Lowest level of a hexomino with repulsive walls

· A B
C D ·
E F ·

In the union of these 6 unit squares, a particle has the energy ∫|∇ψ|² + ∮αψ², so that ∂ψ/∂n + αψ = 0 on the boundary. Here α = 1 on every wall. Bound the lowest eigenvalue λ, in the continuum. How does λ respond to a change of one wall?

Bounds are rounded outwards (lower ones down, upper ones up). Gaps come from the printed bounds.

A constant ψ gives λ ≤ (1×12)/6 = 2. Along a straight run of squares, the energy per unit probability is at least the lowest level of an interval with the same length and end coefficients.

direction | runs | length | α at the ends | level ≥
along x | AB, CD, EF | 2 | 1, 1 | 0.740
along y | ADF | 3 | 1, 1 | 0.434
along y | B | 1 | 1, 1 | 1.707
along y | CE | 2 | 1, 1 | 0.740

No square's two runs are cheaper than A's, so slicing gives λ ≥ 1.174.

From above, try a piecewise bilinear ψ with these corner values:

 ·  5  7  4
 8 13 10  3
12 19 12  ·
 8 12  8  ·

Summed over A to F, ∫|∇ψ|² = (208 + 172 + 370 + 262 + 372 + 372)/6 = 878/3 and ∫ψ² = (2854 + 1378 + 6268 + 6688 + 6036 + 6036)/36 = 7315/9. The integral of ψ² is 2858/3 where α = 1. So λ ≤ 11208/7315 ≤ 1.533.

Hersch's method gives each shared edge its own number p, and adds p∫ψ² over that edge to the energy on one side and −p∫ψ² on the other, which changes nothing in total. Each square then separates into intervals with these Robin coefficients at their ends (α at walls), and λ is at least the lowest square's level. The table gives each interval's two coefficients and its ground state, with rounded constants and coordinates measured within the square, and adds up the exact levels, each rounded down.

square | x ends: ground state | y ends: ground state | level ≥
A | (1, 0.669): cos(1.20x − 0.69) | (−0.525, 1): sinh(0.208(1−y) + 0.21) | 1.444 − 0.044 = 1.400
B | (−0.669, 1): sinh(0.552(1−x) + 0.62) | (1, 1): cos(1.31y − 0.65) | −0.306 + 1.707 = 1.401
C | (1, −0.11): cos(0.772x − 0.91) | (0.052, 1): cos(0.897y − 0.058) | 0.595 + 0.805 = 1.400
D | (0.11, 1): cos(0.936x − 0.12) | (0.071, 0.525): cos(0.725y − 0.098) | 0.875 + 0.525 = 1.400
E | (1, −0.01): cos(0.853x − 0.86) | (1, −0.052): cos(0.820y − 0.88) | 0.727 + 0.673 = 1.400
F | (0.01, 1): cos(0.868x − 0.012) | (1, −0.071): cos(0.805y − 0.89) | 0.752 + 0.648 = 1.400

Hence λ ≥ 1.400, set by A, C, D, E and F. Subdividing tightens this. Each row below uses the optimal p on its grid for the lower bound, and Rayleigh–Ritz with piecewise biquadratic functions for the upper one. Graded parts grow as 1:3:5:… from both ends.

parts per side | numbers p | functions | lower | upper | gap/upper | time
1 | 6 | 37 | 1.400 | 1.415 | 1.1% | 7 ms
2 equal | 36 | 121 | 1.4079 | 1.4129 | 0.35% | 10 ms
4 graded | 168 | 433 | 1.4108 | 1.4124 | 0.11% | 20 ms
8 graded | 720 | 1633 | 1.41187 | 1.41226 | 0.028% | 70 ms
16 graded | 2976 | 6337 | 1.412144 | 1.412242 | 0.0069% | 0.2 s

With a single wall changed, the same two methods give these enclosures of λ, for seven of the eight walls.

wall | α | lower | upper
right of DF | 1 → 0 | 1.010 | 1.011
right of B | 1 → 0 | 1.374 | 1.375
top of AB | 1 → 0 | 1.197 | 1.199
left of CE | 1 → 0 | 1.020 | 1.021
top of C | 1 → 0 | 1.228 | 1.230
left of A | 1 → 0 | 1.284 | 1.285
bottom of EF | 1 → 0 | 1.019 | 1.020